A donor in a parabolic dot and a magnetic field

The confinement has ω_x = 0.25, ω_y = 0.25 and ω_z = 0.25, and B = 3 lies along z. In effective atomic units and without spin, H = ½(p + A)² + 0.03125x² + 0.03125y² + 0.03125z² − 1/r, with A = (−1.5y, 1.5x, 0). Enclose E, the lowest level with L_z = m = 0 and even parity under z → −z, in the 3D continuum.

Bounds, including intermediate ones, are rounded outwards (lower ones down, upper ones up), and each ε up to which W ≥ 0 is proved is rounded down. Gaps and percentages come from the printed numbers.

In this sector H = H₀ − 1/r with H₀ = ½p² + (37/32)ρ² + 0.03125z², where ρ² = x² + y². Its transverse frequency is 1.521. Its spectrum in the sector starts at E₀ = 1.521 + 0.5·0.25 ≈ 1.646.

Dropping the harmonic terms leaves the Coulomb level n = 1, so E ≥ −1/2. By the diamagnetic inequality, 0.275(p + A)² − 1/r ≥ −0.5/0.55. The rest of H is at least 0.779, so E ≥ −0.131. Giving 0.305p² to the attraction puts its level n = 1 at −0.5/0.61. Then H₀ − 0.305p² starts at 1.646·√0.39 ≥ 1.027. Together, E ≥ 0.207. From above, the trial function e^(−λr) with nℓ = 1s has ⟨H⟩ = 0.5λ² − λ + (75/32)/λ², and λ = 1.8 gives E ≤ 0.544.

To prove E ≥ ε, show that H − ε has no negative eigenvalue. For a share t of the kinetic energy, write H − ε = [t(p² + λ²)/2 − 1/r] + W. The bracket is diagonal in the Sturmians, which are Coulomb functions with the common exponent λ and ⟨1/r⟩ = 1. Its entries are tλn − 1, with n = radial nodes + ℓ + 1, so only the first few are negative. If W ≥ 0, then W ≥ WP(PWP)⁻¹PW for any projector P (Aronszajn), and with P on a few Sturmians that leaves a finite matrix. For one function φ, with w = ⟨s, Wφ⟩ on each Sturmian s, the determinant changes sign, so that one negative eigenvalue is lifted, if ⟨φ, Wφ⟩ + Σw²/(tλn − 1) < 0. Sturmians left out of a table have w = 0.

Take t = 0.392, λ = 2.2 and ε = 0.328. Then H₀ − 0.196p² starts at 1.6457·√0.608 ≥ 1.2832. That is at least ε + tλ²/2 = 1.27664, so W ≥ 0. For the single Sturmian φ with nℓ = 1s,
  Wφ = [1.3376/r − 2.748 + (37/32)ρ² + 0.03125z²]φ.
The table has each operator's element between s and φ at λ = 1. By scaling, w is their sum with the weights −2.748/2.2 ≈ −1.24909, 1.15625/2.2³ ≈ 0.108588 and 0.03125/2.2³ ≈ 0.00293482, plus 1.3376 for s = φ.
s (nℓ) | overlap | ρ² | z² | w | tλn − 1 | w²/(tλn − 1)
1s | 1 | 2 | 1 | 0.3086 | −0.1376 | −0.6921
2s | −√2/2 | −3√2 | −3√2/2 | 0.4163 | 0.7248 | 0.2391
3s | 0 | 2√3 | √3 | 0.3812 | 1.5872 | 0.09155
3d | 0 | −√6 | √6 | −0.2588 | 1.5872 | 0.04220
4s | 0 | −1 | −1/2 | −0.1101 | 2.4496 | 0.004949
4d | 0 | 1 | −1 | 0.1057 | 2.4496 | 0.004561
The last column and ⟨φ, Wφ⟩ = 0.3086 add up to −0.0011 < 0. That lifts the bracket's only negative entry, so E ≥ 0.328.

A mixture φ = Σ c·s does better, at t = 0.32, λ = 2.5 and ε = 0.34. Then H₀ − 0.16p² starts at 1.6457·√0.68 ≥ 1.3570. That covers ε + tλ²/2 = 1.34. With ⟨X⟩ for ⟨s, Xφ⟩ at λ = 2.5,
  w = ⟨s, Wφ⟩ = 1.7·n·c − 3.465⟨1⟩ + 1.15625⟨ρ²⟩ + 0.03125⟨z²⟩.
s (nℓ) | c | ⟨1⟩ | ⟨ρ²⟩ | ⟨z²⟩ | w | tλn − 1 | w²/(tλn − 1)
1s | 15 | 6.8485 | 2.5129 | 1.2564 | 4.715 | −0.2 | −111.2
2s | −3 | −6.1527 | −5.5068 | −2.7534 | 4.666 | 0.6 | 36.29
3s | −1 | 0.2697 | 4.144 | 2.072 | −1.178 | 1.4 | 0.9912
3d | 0 | 0 | −3.109 | 3.109 | −3.498 | 1.4 | 8.740
4s | 0 | 0.6928 | 0.03263 | 0.01631 | −2.362 | 2.2 | 2.536
4d | 0 | 0 | 0.9264 | −0.9264 | 1.042 | 2.2 | 0.49
5s | 0 | 0 | −1.376 | −0.6879 | −1.612 | 3 | 0.8662
5d | 0 | 0 | 0.7363 | −0.7363 | 0.8283 | 3 | 0.23
6s | 0 | 0 | 0.4525 | 0.2263 | 0.5303 | 3.8 | 0.074
6d | 0 | 0 | −0.3387 | 0.3387 | −0.3810 | 3.8 | 0.038
Here Σ cw = 57.91 and the last column sums to −60.94. Their total is negative, so E ≥ 0.34.

Now P takes all Sturmians with n ≤ N. The upper bound is Rayleigh–Ritz's in the same shells, with its own λ, and both are checked in interval arithmetic.
N | functions | λ | t | lower | upper | gap/binding | seconds, given λ
1 | 1 | 2.1 | 0.418 | 0.331 | 0.55 | 0.17 | 0.009
2 | 2 | 2.9 | 0.255 | 0.344 | 0.446 | 0.080 | 0.009
3 | 4 | 2.3 | 0.361 | 0.3591 | 0.381 | 0.017 | 0.009
5 | 9 | 2.3 | 0.36 | 0.3640 | 0.3677 | 0.0029 | 0.008
7 | 16 | 3 | 0.2379 | 0.36595 | 0.36635 | 3.1e-4 | 0.01
10 | 30 | 4 | 0.1445 | 0.366152 | 0.366173 | 1.6e-5 | 0.02
14 | 56 | 4 | 0.1444 | 0.36616221 | 0.36616269 | 3.8e-7 | 0.03
With E₀ ≈ 1.645690633, the binding energy obeys 1.27952794 ≤ E₀ − E ≤ 1.27952843, and relative gaps use its lower end. The earlier lower bounds fall short of the best upper one by 68% (free atom), 39% (diamagnetic inequality), 12% (shared kinetic energy), 3.0% (one-function projection) and 2.0% (mixture). For a host like InP (mass 0.08, permittivity 12.5) the energy unit is 13.9 meV, so this level lies about 17.8 meV below E₀ at 28.9 T.

Perturbation theory from −1/2 adds 75/32 at first order, and −19.68 (ℓ = 0) and −4.21875 (ℓ = 2) at second order. Its total, −22.1, is below the best lower bound by 1760% of the binding energy.

Keeping only the lowest angular momenta, at N = 10 and the same λ, with t searched afresh:
max ℓ | its weight in ψ at N = 14 (uncertified) | lower | upper
0 | 0.9716 | 0.350 | 0.426
2 | 0.0270 | 0.3651 | 0.3712
4 | 0.0013 | 0.36605 | 0.36667
6 | 9.1e-5 | 0.366147 | 0.366218

At N = 10 and λ = 4, a small t leaves more Sturmians with tλn < 1, and a large t makes W ≥ 0 fail sooner:
t | 1/(tλ) | W ≥ 0 is proved up to ε = | lower
0.01 | 25.0 | 1.557 | none found
0.04 | 6.25 | 1.292 | 0.36584
0.08 | 3.13 | 0.938 | 0.366077
0.1445 | 1.73 | 0.366152 | 0.366152
0.28 | 0.893 | −0.844 | −0.85

The best Ritz function's moments (uncertified), with the first trial's in brackets, are ⟨1/r⟩ ≈ 1.59 (1.80), ⟨ρ²⟩ ≈ 0.489 (0.617) and ⟨z²⟩ ≈ 0.470 (0.309).

Other levels, bounded the same way:
sector | level | lower | upper | level − E ≥ | ≤
m = 0, odd in z | 1 | 1.3336 | 1.3337 | 0.9674 | 0.9676
m = −1, even in z | 1 | 0.8633 | 0.8634 | 0.4971 | 0.4973
m = −1, odd in z | 1 | 1.4329 | 1.4330 | 1.0667 | 1.0669

The sector's lowest level of H + gρ² is concave in g, and its slope is the mean ⟨ρ²⟩. So the chords between lower bounds at ±g and E ≤ 0.36616269 enclose that mean.
g | lower at g | lower at −g | mean ≥ | ≤
0.3 | 0.50617178 | 0.21079995 | 0.466 | 0.518
0.03 | 0.38076889 | 0.35140443 | 0.4868 | 0.4920
0.003 | 0.36762968 | 0.36469320 | 0.48899 | 0.48983
The magnetic moment is −dE/dB = −0.75⟨ρ²⟩, so it lies between −0.36738 and −0.36674.